Moment hierarchy for the spin-1/2 Heisenberg model on a bond-depleted checkerboard lattice, J = (1, 1)

Spins 1/2 sit on an infinite checkerboard lattice with 1/2 of its bonds removed. Its 2D cell has four sites (A, B1, B2, C), and B1(1,0) is B1 shifted by (1,0) cells. Each cell's six bonds form two symmetry classes:
class 1, J₁ = 1: A–B1, A–B1(1,0), A–B2, A–B2(1,0) (making one-dimensional strands)
class 2, J₂ = 1: A–C, A–C(0,1) (making chains)
H = Σ J Sᵢ·Sⱼ counts each bond once, with ħ = 1. Bound the ground-state energy per site, e.

Bounds and proved ranges are rounded outwards (lower ends down, upper ends up), and a tiny safety margin can shift even round values. Gaps and percentages come from the printed numbers.

Let c₁, c₂ be the means of ⟨S·S⟩ over each class. Then e = c₁ + 0.5 c₂. Squares give a first bound. Their four-spin terms cancel by S×S = iS, and an unbonded pair is given its extreme S·S.
Let S be A's spin, and L₁ the sum over B1, B1(1,0), B2, B2(1,0) and L₂ the sum over C, C(0,1). For U = −4S − 0.5 L₁ − 0.5 L₂ + iS×(L₁ + L₂) and V = 2 + S·(L₁ + L₂),
  0 ≤ U†·U + V² = 16 + 14S·L₁ + 14S·L₂ + L₁² + 2L₁·L₂ + L₂².
On average S·L₁ = 4c₁, S·L₂ = 2c₂, L₁² ≤ 6, L₁·L₂ ≤ 2 and L₂² ≤ 2, so 56c₁ + 28c₂ ≥ −28.
Multiplying by 1/56 gives e ≥ −0.5000.

Any state bounds e from above. These repeat a unit along the given cell vectors, perhaps with commuting or disjoint gates on top, so that interval arithmetic can evaluate them on the infinite lattice.
optimized unit | repeated by | e ≤
four unentangled spins | (1,0) (0,1) | −0.375 + 10⁻⁶
four spins with 6 commuting gates exp(−iθSᶻSᶻ), one a bond, in local axes | (1,0) (0,1) | −0.4801
one 16-site cluster | (3,−1) (1,1) | −0.4616
one 16-site cluster joined by three 4-site gates | (3,−1) (1,1) | −0.4871

The matrix ⟨P†Q⟩ over any list of operators is positive semidefinite in every state. A ground state averaged over symmetries keeps its energy, so entries can be equated under translations and 4 point operations, and many vanish or coincide by spin symmetries and time reversal. Optimizing over the remaining entries, or moments, is a semidefinite program, whose dual certificate is verified in interval arithmetic. Lists are centred on A, B1 and C, with 1 included, and reach is the sum of an operator's sites' distances from the centre, in bonds. For example, with A, B1, C as sites 0 to 2, the matrix's real part, summed over components, includes
P \ Q | S₀ | S₁ | S₂ | iS₀×S₁ | iS₀×S₂
S₀ | 3/4 | c₁ | c₂ | −c₁ | −c₂
S₁ | c₁ | 3/4 | ⟨S₁·S₂⟩ | c₁ | 0
S₂ | c₂ | ⟨S₁·S₂⟩ | 3/4 | 0 | c₂
iS₀×S₁ | −c₁ | c₁ | 0 | 3/8 − (1/2)c₁ | (1/2)⟨S₁·S₂⟩
iS₀×S₂ | −c₂ | 0 | c₂ | (1/2)⟨S₁·S₂⟩ | 3/8 − (1/2)c₂

rung | operators added (how many at each centre) | moments | e ≥ | relative gap to −0.4871 | uncertified c₁, c₂ | seconds
1 | Sᵢ to reach 1 (7+3+3) | 10 | −1.1251 | 131% | −0.75, −0.75 | <0.1
2 | Sᵢ to reach 4 (37+42+43) | 109 | −1.1251 | 131% | −0.75, −0.75 | <0.1
3 | Sᵢ·Sⱼ on bonds to reach 5 (30+20+22) | 189 | −0.7151 | 47% | −0.48, −0.48 | <0.1
4 | Sᵢ×Sⱼ on bonds to reach 5 (30+20+22) | 348 | −0.5379 | 10% | −0.36, −0.36 | 0.1
5 | rank-2 SᵢSⱼ on bonds to reach 5 (30+20+22) | 348 | −0.5379 | 10% | −0.36, −0.36 | 0.2
6 | products of spins two steps apart to reach 2 (57+30+33) | 790 | −0.4936 | 1.3% | −0.33, −0.33 | 0.6
7 | three-spin products to reach 4 (92+48+44) | 1373 | −0.4911 | 0.82% | −0.33, −0.32 | 2
8 | Sᵢ to reach 5 (67+52+53); Sᵢ·Sⱼ on bonds to reach 7 (48+48+48); Sᵢ×Sⱼ on bonds to reach 11 (108+108+108); rank-2 SᵢSⱼ on bonds to reach 7 (48+48+48); products of spins two steps apart to reach 4 (135+108+111) | 4423 | −0.4904 | 0.68% | −0.33, −0.32 | 37
Rank 2 is the symmetric traceless part of the tensor product, and pairs two steps apart get all three products. Three-spin products live on connected triples, as Sᵢ(Sⱼ·Sₖ) and Sᵢ·(Sⱼ×Sₖ). The levels of a six-arm star require 4c₁ + 2c₂ ≥ −2, but rungs 1, 2, 3, 4 and 5 have −4.50, −4.50, −2.88, −2.16 and −2.16. Rung 6 has −1.98.

Starting from rung 7's −0.4911, each group of operators is either dropped or extended by one shell, and the extensions' gains were used to choose rung 8:
operators | e ≥ if dropped | next reach (how many) | moments | e ≥ if extended
Sᵢ | −0.4924 | 5 (67+52+53) | 1761 | −0.4910
Sᵢ·Sⱼ on bonds | −0.4911 | 7 (48+48+48) | 1555 | −0.4910
Sᵢ×Sⱼ on bonds | −0.4972 | 7 (48+48+48) | 1735 | −0.4907
rank-2 SᵢSⱼ on bonds | −0.4911 | 7 (48+48+48) | 1917 | −0.4910
products of spins two steps apart | −0.4921 | 4 (135+108+111) | 2349 | −0.4907
three-spin products | −0.4936 | 5 (92+128+124) | 2892 | −0.4908
Dropping Sᵢ×Sⱼ on bonds costs most, 0.0061 or 153% of that rung's gap. Adding Sᵢ·Sⱼ on bonds gained 0.41 at first, but none of that is lost by dropping them now.

Rung 8 raises the −0.5000 worked out above to −0.4904, with a separate certificate that isn't printed. So −0.4904 ≤ e ≤ −0.4871, which is 0.1121 to 0.1154 below the unentangled state's −0.375. Quantum Monte Carlo on 880 sites at temperature 1/40 gives an uncertified −0.4878 ± 0.0001, 79% of the way from the lower bound to the upper. Minimizing and maximizing a mean under rung 7 and e ≤ −0.4871 bounds it too.
symmetry-averaged mean | rung 8, uncertified | best trial state | proved range
c₁ | −0.329 | −0.328 | −0.347 to −0.307
c₂ | −0.323 | −0.318 | −0.360 to −0.281
S·S on A–A(1,0) (2 steps) | 0.185 | not run | 0.140 to 0.220
S·S on A–A(0,1) (2 steps) | 0.164 | not run | 0.098 to 0.207
S·S on A–C(1,0) (3 steps) | −0.186 | not run | −0.238 to −0.128
S·S on A–B1(−1,0) (3 steps) | −0.185 | not run | −0.239 to −0.120
S·S on A–A(2,0) (4 steps) | 0.146 | not run | not run

At other values of the spin S, rung 7 and a state with commuting gates, its repeating unit and angles chosen afresh for each row, give these bounds, beside the rung's uncertified means, all divided by S²:
S | e/S² ≥ | e/S² ≤ | relative gap | c₁ | c₂ | S·S on A–A(1,0)
1 | −1.7284 | −1.6989 | 1.7% | −1.16 | −1.14 | 0.86
3/2 | −1.6508 | −1.6301 | 1.3% | −1.10 | −1.09 | 0.90
2 | −1.6125 | −1.5966 | 1.0% | −1.08 | −1.07 | 0.92
5/2 | −1.5897 | −1.5768 | 0.82% | −1.06 | −1.06 | 0.94
3 | −1.5746 | −1.5637 | 0.70% | −1.05 | −1.05 | 0.95